A Delsarte–Yudin test of a regular simplex with 11 vertices with all antipodes as a ground state of 1/(r² + 1) on S⁹

N = 22 classical particles lie on the unit sphere in ℝ¹⁰, and r is the chord between two. The energy E sums 1/(r² + 1) over all 231 pairs, and E₀ is its minimum. The candidate is the vectors in ℝ¹¹ with 1 entry 10 and 10 entries −1, normalized, in the hyperplane of zero sum, together with their negatives.

Bounds are rounded outwards (lower ones down, upper ones up). Unlike other decimals, differences from a bound (also as percentages) use its printed value.

Each has squared length 110. Moving j of the positive entries, in C(1, j) C(10, j) ways, lowers the dot product by 121j, so the inner product of the unit vectors is 1 − (11/10)j. The negatives repeat each count with the opposite sign.

With t = x·y = 1 − r²/2, a pair has f(t) = 1/(3 − 2t). The zonal polynomials of S⁹ are P₁ = t, P₂ = (10t² − 1)/9, P₃ = (4t³ − t)/3, P₄ = (56t⁴ − 24t² + 1)/33, … Decimals are calculated from unrounded values, and then rounded.
t | partners n | f | P₂ | P₃ | P₄
−1 | 1 | 1/5 | 1 | −1 | 1
−1/10 | 10 | 5/16 | −1/10 | 4/125 | 29/1250
1/10 | 10 | 5/14 | −1/10 | −4/125 | 29/1250
So E/N = ½ Σ n f = 1931/560. The candidate's structure factors S_k = 1 + Σ n P_k are S₁ = 0, S₂ = 0, S₃ = 0, S₄ = 308/125, so it's a 3-design. Any configuration's S_k are sums of squares, and for h = Σ c_k P_k,
2E/N = 22c₀ − h(1) + Σ n (f − h) + Σ_(k≥1) c_k S_k.
A bound needs h ≤ f and c₁, c₂, … ≥ 0.

Interpolating f at its own −1, −1/10, −1/10, 1/10, 1/10 gives Newton coefficients 1/5, 1/8, 5/64, 25/448, 125/3136, and h = 43803/125440 + (775/3136) P₁ + (26199/175616) P₂ + (1875/25088) P₃ + (4125/175616) P₄. It proves E₀/N ≥ 3.41927, and misses the candidate by (c₄S₄)/2 ≈ 0.0289.

In an ideal 3-design, the 21 partners would have Σt = −1, Σt² = 6/5, Σt³ = −1. Gauss quadrature puts them at the roots of 55t² + 45t − 1, that is at −0.8398, 0.0216, with weights 1.69, 19.31. Let h touch f nearby. The divided differences of f at −4/5, −4/5, 0, 0 are
order 0: 5/23, 5/23, 1/3, 1/3
order 1: 50/529, 10/69, 2/9
order 2: 100/1587, 20/207
order 3: 200/4761
Newton's products expand as
t + 4/5 = 4/5 + P₁
(t + 4/5)² = 37/50 + (8/5) P₁ + (9/10) P₂
(t + 4/5)²t = 4/25 + (89/100) P₁ + (36/25) P₂ + (3/4) P₃
So h = 1649/4761 + (1108/4761) P₁ + (62/529) P₂ + (50/1587) P₃. The slack f − h = (200/4761)(t + 4/5)²t²/(3/2 − t) is nonnegative on [−1, 1). Hence E₀/N ≥ (22c₀ − h(1))/2 = (22 × 1649/4761 − 385/529)/2, and
3.44601 ≤ E₀/N ≤ 3.44822.

These bounds differ by 0.00221, which is 0.97% of the 0.228 saved over random positions. Of the slack, 15.3% comes from t = −1, 29.3% from t = −1/10 and 55.4% from t = 1/10. The best of 100 numerical descents has the candidate's energy, to 0.01% of the gap, so its optimality is left open here.

Lower degrees give 3.392 (degree 1, contacts at −0.048) and 3.4422 (degree 2, contacts at −1, 0.01).